Local energies for hard-core bosons on a graph of eight sites and twelve bonds

The bonds ⟨ij⟩ are 1–2, 1–3, 1–4, 2–3, 2–4, 3–5, 4–6, 5–7, 5–8, 6–7, 6–8, 7–8. N bosons, at most one to a site, have H = Σ [V nᵢnⱼ − t(bᵢ†bⱼ + bⱼ†bᵢ)]. Enclose the lowest eigenvalue E₀ for
  (a) N = 5; t = 1 on 1–2, 7–8 and 3 elsewhere; V = 1 on 1–2, 3–5, 4–6, 7–8 and 8 elsewhere
  (b) N = 5; t = 1; V = 1
  (c) N = 5; t = 1; V = 2

Bounds are rounded outwards (lower ones down, upper ones up). Percentages come from the rounded numbers as printed.

(a) No off-diagonal element is positive, so by Perron–Frobenius some ground state is nonnegative and has every symmetry. Up to the site permutations (1 7 2 8)(3 5)(4 6), (1 2) and (3 4)(5 6), the amplitudes (with their weights) are ψ₁ on 11111000 (4), ψ₂ on 11110010 (4), ψ₃ on 11101100 (4), ψ₄ on 11101010 (8), ψ₅ on 11100110 (8), ψ₆ on 11100011 (4), ψ₇ on 11001110 (4), ψ₈ on 10111100 (4), ψ₉ on 10111010 (16). The weight w counts the configurations that share an amplitude. H is symmetric for the squared norm Σ wψ², and ⟨H⟩ = Σ wψ(Hψ)/Σ wψ². On the amplitudes, H acts as
  (Hψ)₁ = 34ψ₁ − 6ψ₂ − 3ψ₃
  (Hψ)₂ = −6ψ₁ + 32ψ₂ − 6ψ₅
  (Hψ)₃ = −3ψ₁ + 18ψ₃ − 6ψ₄ − 6ψ₅ − 6ψ₈
  (Hψ)₄ = −3ψ₃ + 25ψ₄ − 3ψ₆ − 6ψ₉
  (Hψ)₅ = −3ψ₂ − 3ψ₃ + 24ψ₅ − 3ψ₆ − 3ψ₇ − 6ψ₉
  (Hψ)₆ = −6ψ₄ − 6ψ₅ + 15ψ₆ − 6ψ₇
  (Hψ)₇ = −6ψ₅ − 6ψ₆ + 16ψ₇ − 12ψ₉
  (Hψ)₈ = −6ψ₃ + 17ψ₈ − 12ψ₉
  (Hψ)₉ = −3ψ₄ − 3ψ₅ − 3ψ₇ − 3ψ₈ + 20ψ₉
The row sums are 25, 20, −3, 13, 6, −3, −8, −1, 8, so E₀ ≥ −8 (Gershgorin).

For any positive ψ, the lowest level is a weighted average of the entry-by-entry ratios Hψ/ψ, as the overlap of ψ with that nonnegative ground state shows. So the least ratio is a lower bound (Barta), while ⟨H⟩ is an upper bound. ψ = (1, 1, 4, 2, 3, 5, 6, 4, 3) gives Hψ = (16, 8, 15, 5, 6, 9, 12, 8, 15), with ratios 16, 8, 3.75, 2.5, 2, 1.8, 2, 2, 5. The least gives E₀ ≥ 9/5 = 1.8, and ⟨H⟩ = (64 + 32 + 240 + 80 + 144 + 180 + 288 + 128 + 720)/(4 + 4 + 64 + 32 + 72 + 100 + 144 + 64 + 144) = 469/157 ≤ 2.9873.

ψ = (2, 2, 7, 4, 6, 11, 12, 7, 5) gives Hψ = (35, 16, 18, 16, 18, 33, 30, 17, 13), with ratios of about 17.5, 8, 2.57, 4, 3, 3, 2.5, 2.43, 2.6. The least gives E₀ ≥ 17/7 ≥ 2.4285, and ⟨H⟩ = (280 + 128 + 504 + 512 + 864 + 1452 + 1440 + 476 + 1040)/(16 + 16 + 196 + 128 + 288 + 484 + 576 + 196 + 400) = 1674/575 ≤ 2.9114.

Hence 2.4285 ≤ E₀ ≤ 2.9114, a gap of 3.4% of the trial energy's depth below the best unsymmetrized configuration (at 17). Numerically (uncertified) E₀ ≈ 2.8381, so the lower bound has 85% of the slack.

(b) Now
  (Hψ)₁ = 6ψ₁ − 2ψ₂ − ψ₃
  (Hψ)₂ = −2ψ₁ + 4ψ₂ − 2ψ₅
  (Hψ)₃ = −ψ₁ + 4ψ₃ − 2ψ₄ − 2ψ₅ − 2ψ₈
  (Hψ)₄ = −ψ₃ + 4ψ₄ − ψ₆ − 2ψ₉
  (Hψ)₅ = −ψ₂ − ψ₃ + 3ψ₅ − ψ₆ − ψ₇ − 2ψ₉
  (Hψ)₆ = −2ψ₄ − 2ψ₅ + 3ψ₆ − 2ψ₇
  (Hψ)₇ = −2ψ₅ − 2ψ₆ + 2ψ₇ − 4ψ₉
  (Hψ)₈ = −2ψ₃ + 3ψ₈ − 4ψ₉
  (Hψ)₉ = −ψ₄ − ψ₅ − ψ₇ − ψ₈ + ψ₉
The row sums are 3, 0, −3, 0, −3, −3, −6, −3, −3, so E₀ ≥ −6.

ψ = (1, 2, 3, 2, 4, 4, 6, 4, 4) gives Hψ = (−1, −2, −9, −7, −11, −12, −20, −10, −12), with ratios of about −1, −1, −3, −3.5, −2.75, −3, −3.33, −2.5, −3. The least gives E₀ ≥ −7/2 = −3.5, and ⟨H⟩ = (−4 − 16 − 108 − 112 − 352 − 192 − 480 − 160 − 768)/(4 + 16 + 36 + 32 + 128 + 64 + 144 + 64 + 256) = −274/93 ≤ −2.9462.

ψ = (2, 4, 8, 6, 11, 12, 18, 10, 11) gives Hψ = (−4, −10, −24, −18, −31, −34, −54, −30, −34), with ratios of about −2, −2.5, −3, −3, −2.82, −2.83, −3, −3, −3.09. The least gives E₀ ≥ −34/11 ≥ −3.0910, and ⟨H⟩ = (−32 − 160 − 768 − 864 − 2728 − 1632 − 3888 − 1200 − 5984)/(16 + 64 + 256 + 288 + 968 + 576 + 1296 + 400 + 1936) = −2157/725 ≤ −2.9751.

Hence −3.0910 ≤ E₀ ≤ −2.9751, a gap of 1.9% of the trial energy's depth below the best unsymmetrized configuration (at 3). Numerically E₀ ≈ −2.9786, so the lower bound has 97% of the slack.

(c) Now
  (Hψ)₁ = 12ψ₁ − 2ψ₂ − ψ₃
  (Hψ)₂ = −2ψ₁ + 9ψ₂ − 2ψ₅
  (Hψ)₃ = −ψ₁ + 8ψ₃ − 2ψ₄ − 2ψ₅ − 2ψ₈
  (Hψ)₄ = −ψ₃ + 9ψ₄ − ψ₆ − 2ψ₉
  (Hψ)₅ = −ψ₂ − ψ₃ + 7ψ₅ − ψ₆ − ψ₇ − 2ψ₉
  (Hψ)₆ = −2ψ₄ − 2ψ₅ + 7ψ₆ − 2ψ₇
  (Hψ)₇ = −2ψ₅ − 2ψ₆ + 5ψ₇ − 4ψ₉
  (Hψ)₈ = −2ψ₃ + 7ψ₈ − 4ψ₉
  (Hψ)₉ = −ψ₄ − ψ₅ − ψ₇ − ψ₈ + 5ψ₉
The row sums are 9, 5, 1, 5, 1, 1, −3, 1, 1, so E₀ ≥ −3.

ψ = (1, 1, 3, 2, 3, 4, 6, 3, 3) gives Hψ = (7, 1, 7, 5, 1, 6, 4, 3, 1), with ratios of about 7, 1, 2.33, 2.5, 0.33, 1.5, 0.67, 1, 0.33. The least gives E₀ ≥ 1/3 ≥ 0.3333, and ⟨H⟩ = (28 + 4 + 84 + 80 + 24 + 96 + 96 + 36 + 48)/(4 + 4 + 36 + 32 + 72 + 64 + 144 + 36 + 144) = 62/67 ≤ 0.9254.

ψ = (2, 3, 7, 5, 10, 11, 19, 9, 10) gives Hψ = (11, 3, 6, 7, 10, 9, 13, 9, 7), with ratios of about 5.5, 1, 0.86, 1.4, 1, 0.82, 0.68, 1, 0.7. The least gives E₀ ≥ 13/19 ≥ 0.6842, and ⟨H⟩ = (88 + 36 + 168 + 280 + 800 + 396 + 988 + 324 + 1120)/(16 + 36 + 196 + 200 + 800 + 484 + 1444 + 324 + 1600) = 14/17 ≤ 0.8236.

Hence 0.6842 ≤ E₀ ≤ 0.8236, a gap of 2.7% of the trial energy's depth below the best unsymmetrized configuration (at 6). Numerically E₀ ≈ 0.8116, so the lower bound has 91% of the slack.